A renormalized lower bound for the spin-1 Heisenberg chain

Each site n ∈ ℤ has a spin Sₙ of length 1 (ħ = 1), and

H = Σₙ Sₙ·Sₙ₊₁.

Bound the ground-state energy per site, e, by consistent marginals that a matrix-product tensor compresses.

Bounds are rounded outwards (lower ones down, upper ones up). Gaps come from the printed numbers.

Turning every second spin by π about y makes the summand −SˣₙSˣₙ₊₁ + SʸₙSʸₙ₊₁ − SᶻₙSᶻₙ₊₁, and all below is in that frame. Take the matrix-product state with A(+) = [[−3, −3], [−3, −3]], A(0) = [[5, 1], [1, −3]] and A(−) = [[−4, 3], [3, −2]]. On the entries 11, 12, 22 of a symmetric M, its transfer map M → ΣAMAᵀ is [[50, 4, 19], [2, 21, 0], [19, 0, 22]], with leading eigenvalue 59.77. Contracting with the fixed point [[0.665, 0.034], [0.034, 0.335]] (shown rounded) on both sides gives ⟨SˣₙSˣₙ₊₁⟩ = 0.6010, ⟨SʸₙSʸₙ₊₁⟩ = −0.3678 and ⟨SᶻₙSᶻₙ₊₁⟩ = 0.3728, so e ≤ −1.341. Bond dimension χ = 48 gives e ≤ −1.401. The best product state found has −1.000, which puts the correlation energy at about 0.401. Gaps to −1.401, in brackets below, are fractions of that.

Minimizing the energy over density matrices of a window whose left and right marginals agree gives e ≥ −2.00001 on 2 sites (149%), −1.50001 on 3 (25%), −1.50001 on 4 (25%) and −1.437 on 5 (9.0%), the last in 1 s.

Beyond four sites, keep only ω = (1⊗W⊗1)ρ(1⊗W⊗1)ᵀ, of side 9χ², where W sends the inner spins to the product of their matrices: ++ → [[18, 18], [18, 18]], +0 → [[−18, 6], [−18, 6]], +− → [[3, −3], [3, −3]], 0+ → [[−18, −18], [6, 6]], 00 → [[26, 2], [2, 10]], 0− → [[−17, 13], [−13, 9]], −+ → [[3, 3], [−3, −3]], −0 → [[−17, −13], [13, 9]], −− → [[25, −18], [−18, 13]], and so on. If R and L multiply in one more spin's matrix on the right and on the left, the next length's ω′ ⪰ 0 has tr_right ω′ = (1⊗R)ω(1⊗R)ᵀ and tr_left ω′ = (L⊗1)ω(L⊗1)ᵀ. The state is also averaged over the rotation by π about z and the rotation by π about x, which the four-site ρ must respect. The true state meets all these conditions whatever the tensor, so each entry below is a lower bound on e. A column ends when it stalls, closes the gap or grows costly.

sites | side of ρ | the tensor above | a χ = 3 tensor with energy −1.367
6 | 729 | −1.438 (9.2%), 0.2 s | −1.437 (9.0%), 2 s
8 | 6561 | −1.430 (7.2%), 0.2 s | −1.423 (5.5%), 4 s
12 | 3¹² | −1.428 (6.7%), 0.4 s | −1.419 (4.5%), 8 s
16 | 3¹⁶ | −1.428 (6.7%), 0.6 s | −1.419 (4.5%), 16 s

Compression leaves a gap of 0.018 at best in this table, 2.0 times smaller than the 0.036 of five full sites. A random χ = 2 tensor gives −1.462 (15%) on 12 sites. Altogether −1.419 ≤ e ≤ −1.401. The lower bound comes from the table's entry for 16 sites and χ = 3, and the upper from the state with χ = 48, by separate certificates that are not printed.

uncertified mean, in the turned frame | optimum on 16 sites, χ = 3 | a trial state of large χ
SˣₙSˣₙ₊₁ | 0.4878 | 0.4672
SʸₙSʸₙ₊₁ | −0.4650 | −0.4672
SᶻₙSᶻₙ₊₁ | 0.4652 | 0.4672